Freezing one spin at a time: a lower bound for a C₁₀H₁₀ hydrocarbon with one pentagon in the Hubbard model

The molecule is C₁₀H₁₀, with the SMILES C=CC=CC1=CC=CC1=C. Its 10 carbons, numbered in that order, have one π orbital each, and the 10 bonds are 1–2–…–10 and 5–9. The Hamiltonian is H = −t Σ hᵢⱼ + U Σ nᵢ↑nᵢ↓, where hᵢⱼ = Σσ (c†ᵢσ cⱼσ + h.c.) hops along a bond. Here t = 1 and U = 3, so energies are in units of t.

We bound E₀, the lowest energy of this finite lattice model with 10 π electrons, from below using only 10×10 matrices.

Bounds are rounded outwards (lower ones down, upper ones up), unless marked “about”. Gaps and percentages come from the printed numbers.

The Hückel levels are −2.255, −1.638, −1 (twice), −0.340, 0.205, 0.722, 1.510, 1.711 and 2.085, so 10 free electrons close a shell below a gap of 0.545. Minimizing the one-body part and the interaction separately gives about −12.47. From above, the best determinant found, which breaks spin symmetry with |n↑ − n↓| up to 0.78, gives −5.604 and a Lanczos vector of spin 0 over 63,504 determinants gives E₀ ≤ −6.740, a correlation energy of 1.136.

Every multiplet has a state with five electrons of each spin. Write H = H↑ + H↓, where H↑ has the up spins' one-body terms and half of the interaction. The down electrons don't move in H↑ (a Falicov–Kimball model), so its minimum is found by freezing them on five atoms, raising those by 1.5, and filling the lowest five levels. H↓ has the same minimum. There are 252 patterns, and all were bounded in interval arithmetic in 0.01 s. These are the lowest eight and the highest two. A bond is cut if just one of its ends holds a frozen electron.

frozen on | equivalent patterns | bonds cut | moving electrons there | energy ≥
{2, 4, 6, 8, 10} | 1 | 9 | 1.14 | −3.7407
{1, 3, 5, 7, 10} | 1 | 9 | 1.14 | −3.7040
{1, 3, 5, 7, 9} | 1 | 9 | 1.11 | −3.6593
{1, 3, 5, 8, 10} | 1 | 9 | 1.14 | −3.6494
{2, 4, 6, 8, 9} | 1 | 9 | 1.11 | −3.6164
{2, 4, 5, 7, 10} | 1 | 8 | 1.21 | −3.6048
{1, 4, 6, 8, 10} | 1 | 8 | 1.21 | −3.5897
{2, 4, 5, 8, 10} | 1 | 8 | 1.24 | −3.5888
{4, 5, 6, 7, 8} | 1 | 3 | 1.91 | −2.8596
{1, 2, 6, 7, 8} | 1 | 3 | 1.89 | −2.8395

With {2, 4, 6, 8, 10} frozen, the filled levels are −1.801, −1.045, −0.603, −0.320 and 0.027, and the next is 1.547. No pattern cuts more than its nine bonds. Before rounding, the filled levels add up to the table's first energy, so E₀ ≥ 2×(−3.7407) = −7.4814. That closes 87% of the distance from −12.47 to the upper bound and leaves 65% of the correlation energy.

Nothing yet makes the frozen and the moving electrons share one density, as the two spins do at Sᶻ = 0 in any multiplet. Adding Σ wᵢ(nᵢ↑ − nᵢ↓) to H↑ and subtracting it from H↓ leaves H unchanged, and keeps the halves mirror images. A moving electron now pays wᵢ and a frozen one −wᵢ. The table gives densities per spin and atom for the pattern above, each rounded on its own, and tuned values of w, with w₁ = 0.

atom | frozen | moving | trial state | w
1 | 0 | 0.85 | 0.50 | 0
2 | 1 | 0.25 | 0.50 | −0.04
3 | 0 | 0.78 | 0.50 | −0.01
4 | 1 | 0.23 | 0.50 | −0.08
5 | 0 | 0.74 | 0.51 | 0.04
6 | 1 | 0.26 | 0.51 | 0.17
7 | 0 | 0.77 | 0.50 | 0.17
8 | 1 | 0.25 | 0.51 | 0.16
9 | 0 | 0.72 | 0.49 | −0.03
10 | 1 | 0.15 | 0.47 | −0.09

lowest patterns now | bonds cut | filled levels' sum ≥ | Σw over the pattern | energy ≥
{1, 3, 6, 8, 9} | 8 | −3.4049 | 0.29 | −3.6949
{1, 3, 5, 7, 9} | 9 | −3.5237 | 0.17 | −3.6937
{2, 4, 6, 8, 10} | 9 | −3.5729 | 0.12 | −3.6929
{2, 4, 6, 8, 9} | 9 | −3.5115 | 0.18 | −3.6915
{1, 3, 6, 7, 9} | 8 | −3.3862 | 0.3 | −3.6862
{1, 3, 6, 8, 10} | 8 | −3.4557 | 0.23 | −3.6857

So E₀ ≥ 2×(−3.6949) = −7.3898, and the gap shrinks by 12%, to 57% of the correlation energy. For other U and electron numbers N the same steps give:

U | N | a lowest pattern at w = 0 | bonds cut | E₀ ≥ | with tuned w | E₀ ≤ (determinant)
−4 | 10 | {1, 3, 5, 7, 9} | 9 | −26.463 | −26.391 | −24.389
0.5 | 10 | {2, 4, 6, 8, 10} | 9 | −11.348 | −11.291 | −11.201
2 | 10 | {2, 4, 6, 8, 10} | 9 | −8.759 | −8.648 | −7.496
4 | 10 | {2, 4, 6, 8, 10} | 9 | −6.463 | −6.399 | −4.350
8 | 10 | {2, 4, 6, 8, 10} | 9 | −4.007 | −3.994 | −2.233
16 | 10 | {2, 4, 6, 8, 10} | 9 | −2.176 | −2.175 | −1.123
3 | 8 | {1, 3, 4, 10} | 4 | −9.268 | −8.655 | −7.120
3 | 12 | {2, 3, 4, 5, 7, 9} | 6 | −3.293 | −2.806 | −1.476